Vibrational levels v = 0 to 8 of ⁷Li¹²C

The ⁴Σ⁻ state of ⁷Li¹²C, not rotating and with electron spin ignored, is modelled in cm⁻¹ on the whole line by

H = −6.435 d²/dx² + V, V = 18950y² − 300y³ + 1300y⁴ + 1300y⁵ + 900y⁶, y = 1 − e⁻ˣ < 1.

Here x = 1.3(r − 1.888) for a bond length r in Å, and the reduced mass 4.4274 u gives the kinetic coefficient K = 6.435. V was fitted to CCSD(T)/def2-TZVPP energies from 1.53 to 2.57 Å (rms error 1 cm⁻¹ about its unrounded minimum) and made to keep a single well outside that range; the rounded numbers define H.

Enclose the eigenvalues E₀ < … < E₈. Could a single Morse curve have these 9 levels? All claims are about this model, not about experiment.

Bounds, including derived ones and any figure marked "at least", are rounded outwards (lower ones down, upper ones up). Unless stated otherwise, widths and differences come from the printed numbers.

A lower bound on E₈ from a trial function needs one on E₉ first. The Morse curve M = 19500y² − 58 lies under V, since V − M ≈ 58 − 550y² − 300y³ + 1300y⁴ + 1300y⁵ + 900y⁶ is never negative for y ≤ 1 (Sturm's theorem). Its levels, 708.4702(v + ½) − 6.435(v + ½)² − 58, are lower bounds by the min–max principle: E₀ ≥ 294.6, E₁ ≥ 990.2, E₂ ≥ 1672.9, E₃ ≥ 2342.8, E₄ ≥ 2999.8, E₅ ≥ 3643.9, E₆ ≥ 4275.1, E₇ ≥ 4893.5, E₈ ≥ 5499.0 and E₉ ≥ 6091.7.

As trial functions take φ_v = exp(−(54.4 − v)x − 54.9e⁻ˣ) L_v^(108.8 − 2v)(109.8e⁻ˣ), with L a Laguerre polynomial. They are the eigenfunctions of a Morse curve close to 19395y², and their mean energies ε and variances σ² are rational. Kato's inequalities, ε − σ²/(β − ε) ≤ E_v ≤ ε + σ²/(ε − α) for E_(v−1) ≤ α < ε < β ≤ E_(v+1), pass each level's best bound so far to its neighbour. Going down, the first step is 5524.3145 − 292.24/(6091.7 − 5524.3145) for E₈. Going up from E₀ ≤ 347.921, the first step is 1034.5954 + 57.56/686.6744 for E₁.

v | ε | σ² | lower | upper
0 | 347.9206 | 23.22 | 347.886 | 347.921
1 | 1034.5954 | 57.56 | 1034.510 | 1034.680
2 | 1709.6543 | 115.77 | 1709.479 | 1709.826
3 | 2373.2574 | 167.78 | 2373.000 | 2373.511
4 | 3025.5540 | 193.63 | 3025.251 | 3025.852
5 | 3666.6836 | 189.60 | 3666.382 | 3666.980
6 | 4296.7755 | 172.85 | 4296.496 | 4297.050
7 | 4915.9491 | 184.64 | 4915.645 | 4916.248
8 | 5524.3145 | 292.24 | 5523.799 | 5524.796

Lehmann's method uses all functions at once: if (H − λ)(H − 6091.7) is negative on a j-dimensional space, at least j levels lie between λ and 6091.7, and as at most 9 lie below that, E_(9−j) > λ. Take exp(−(46.4 + k)x − 54.9e⁻ˣ) for k = 0, …, N − 1, which span φ₀ to φ₈ at N = 9. With Ritz values from above, the widths for some of the levels, in parts per million of the fundamental (686.6 cm⁻¹), are as follows. The first row is the table above, and the others are taken before rounding. Only the first row's time includes optimizing the exponents.

functions | E₀ | E₁ | E₄ | E₆ | E₇ | E₈ | time
one each | 51 | 250 | 880 | 810 | 880 | 1500 | 900 ms
N = 9 | <0.001 | 0.0027 | 3.6 | 67 | 160 | 610 | 9 ms
N = 13 | <0.001 | <0.001 | <0.001 | 0.039 | 0.13 | 150 | 10 ms
N = 17 | <0.001 | <0.001 | <0.001 | <0.001 | 0.0018 | 0.010 | 20 ms

For v = 5 and 6, ε is provably below E_v (by up to 0.017), so the mean alone would have been a false upper bound. The best of these enclosures for ⁷Li¹²C, rounded outwards, are:

v | E_v | E_v − 2E_(v−1) + E_(v−2)
0 | [347.90263, 347.90264] | –
1 | [1034.55032, 1034.55033] | –
2 | [1709.60548, 1709.60549] | [−11.59255, −11.59251]
3 | [2373.22445, 2373.22446] | [−11.43621, −11.43617]
4 | [3025.54748, 3025.54749] | [−11.29596, −11.29592]
5 | [3666.69969, 3666.69970] | [−11.17084, −11.17080]
6 | [4296.79200, 4296.79201] | [−11.05992, −11.05988]
7 | [4915.92211, 4915.92212] | [−10.96222, −10.96218]
8 | [5524.17534, 5524.17536] | [−10.87690, −10.87685]

A Morse spectrum has equal second differences, so these levels are not one. Extrapolating it from the lowest three gives 28E₂ − 48E₁ + 21E₀ for v = 8. That lies in [5516.49283, 5516.49380], and is too low by at least 7.6 cm⁻¹.

Gaps and ratios use the printed bounds unless stated. Intermediate decimals and uncertified values are each rounded from full precision.